A parabolic quantum dot with Dresselhaus coupling and an exchange field

An electron in the continuum plane has H = ½π² + ½r² + (1/3)(σ_xπ_x − σ_yπ_y) − 0.25σ_z, with π = p, Pauli matrices σ and ħ = m = e = 1. Enclose E, the second level with J = L_z − σ_z/2 = −3/2.

Bounds, including intermediate ones, are rounded outwards (lower ones down, upper ones up). Relative gaps and percentages come from the printed numbers.

With n₊ and n₋ circular quanta, L_z = n₊ − n₋ and the energy is 1 + n₊ + n₋ − 0.25σ_z. The coupling raises n₊ while turning ↓ to ↑, with the squared element (1/9)(n₊ + 1), and raises n₋ while turning ↑ to ↓, with (1/9)(n₋ + 1). The sector is a chain with energies aᵢ and bonds bᵢ from i to i + 1:
i | n₊, n₋, spin | aᵢ | bᵢ²
0 | 0, 1, ↑ | 1.75 | 2/9
1 | 0, 2, ↓ | 3.25 | 1/9
2 | 1, 2, ↑ | 3.75 | 1/3
3 | 1, 3, ↓ | 5.25 | 2/9
4 | 2, 3, ↑ | 5.75 | 4/9
5 | 2, 4, ↓ | 7.25 | 1/3
6 | 3, 4, ↑ | 7.75 | 5/9
7 | 3, 5, ↓ | 9.25 | 4/9

Cutting the chain gives upper bounds. For lower bounds, Cauchy–Schwarz trades each bond b of the tail for shifts −w and −b²/w of its two sites. If the tail then stays above ε, there are at most as many levels below ε as negative pivots dᵢ = aᵢ − ε − bᵢ²/dᵢ₊₁.

Keep 3 sites, with w alternating between 0.17 and 0.092 from b₂ on. Site 3 becomes 5.25 − 0.092 − (1/3)/0.17 ≥ 3.197, and site 4 becomes 5.75 − 0.17 − (2/9)/0.092 ≥ 3.164. Every two sites these rise by 1.3 and 0.79. At ε = 3.150:
  d₂ = 0.6 − 0.17 ≈ 0.430
  d₁ = 0.1 − (1/9)/0.430 ≈ −0.1584
  d₀ = −1.4 + (2/9)/0.1584 ≈ 0.0029
With one negative pivot, E ≥ 3.150. The plain cut at ε = 3.201 has
  d₂ = 0.549
  d₁ = 0.049 − (1/9)/0.549 ≈ −0.153388
  d₀ = −1.451 + (2/9)/0.153388 ≈ −0.0022
With two negative pivots, E ≤ 3.201.

Keep 6 sites, with w alternating between 0.074 and 0.093 from b₅ on. Site 6 becomes 7.75 − 0.093 − (1/3)/0.074 ≥ 3.1524954, and site 7 becomes 9.25 − 0.074 − (5/9)/0.093 ≥ 3.2022843. Every two sites these rise by 0.50 and 0.81. At ε = 3.1516208:
  d₅ = 4.0983792 − 0.074 ≈ 4.02438
  d₄ = 2.5983792 − (4/9)/4.02438 ≈ 2.487941
  d₃ = 2.0983792 − (2/9)/2.487941 ≈ 2.0090595
  d₂ = 0.5983792 − (1/3)/2.0090595 ≈ 0.43246409
  d₁ = 0.0983792 − (1/9)/0.43246409 ≈ −0.15854644
  d₀ = −1.4016208 + (2/9)/0.15854644 ≈ 0.0000015
With one negative pivot, E ≥ 3.1516208. The plain cut at ε = 3.1516229 has
  d₅ = 4.0983771
  d₄ = 2.5983771 − (4/9)/4.09838 ≈ 2.489933
  d₃ = 2.0983771 − (2/9)/2.489933 ≈ 2.00912883
  d₂ = 0.5983771 − (1/3)/2.00912883 ≈ 0.432467713
  d₁ = 0.0983771 − (1/9)/0.432467713 ≈ −0.158546383
  d₀ = −1.4016229 + (2/9)/0.158546383 ≈ −0.00000012
With two negative pivots, E ≤ 3.1516229.

In exact arithmetic, with gaps relative to the oscillator energy 1:
sites | first w | lower | upper | relative gap | seconds
2 | 0.27 | 3.13 | 3.39 | 0.26 | 0.03
3 | 0.17 | 3.150 | 3.201 | 0.051 | 0.03
4 | 0.09 | 3.1516 | 3.1540 | 0.0024 | 0.04
5 | 0.12 | 3.15161 | 3.15173 | 1.2e-4 | 0.04
6 | 0.074 | 3.1516208 | 3.1516229 | 2.1e-6 | 0.04
8 | 0.069 | 3.15162089681 | 3.15162089730 | 4.9e-10 | 0.04

The eigenstate's weights on sites 0 to 5 are about 0.0643, 0.5688, 0.3379, 0.0279, 0.0010 and 2.7e-5 (uncertified). The unrounded weights of all sites give ⟨σ_z⟩ ≈ −0.193. Second-order perturbation theory from site 1 gives 3.25 + (2/9)/1.5 − (1/9)/0.5 ≈ 3.1759, which is above the best upper bound by 2.4% of 1.

The lowest level at six values of J:
J | without the coupling | lower | upper
3/2 | 2.25 | 1.95235 | 1.95236
1/2 | 1.25 | 1.07215 | 1.07216
−1/2 | 0.75 | 0.67680 | 0.67681
−3/2 | 1.75 | 1.60987 | 1.60988
−5/2 | 2.75 | 2.54782 | 2.54783
−7/2 | 3.75 | 3.48972 | 3.48973
Of these, J = −1/2 is the lowest. Any other J has n₊ ≥ 2 or n₋ ≥ 4, so its quanta carry at least 2. Completing squares with a share 0.25 of that energy absorbs the coupling, and leaves at least 1 + 0.75·2 + min(0.25 − (1/9)/0.25, −0.25 − (1/9)/0.25) ≥ 1.805, so J = −1/2 is the ground state.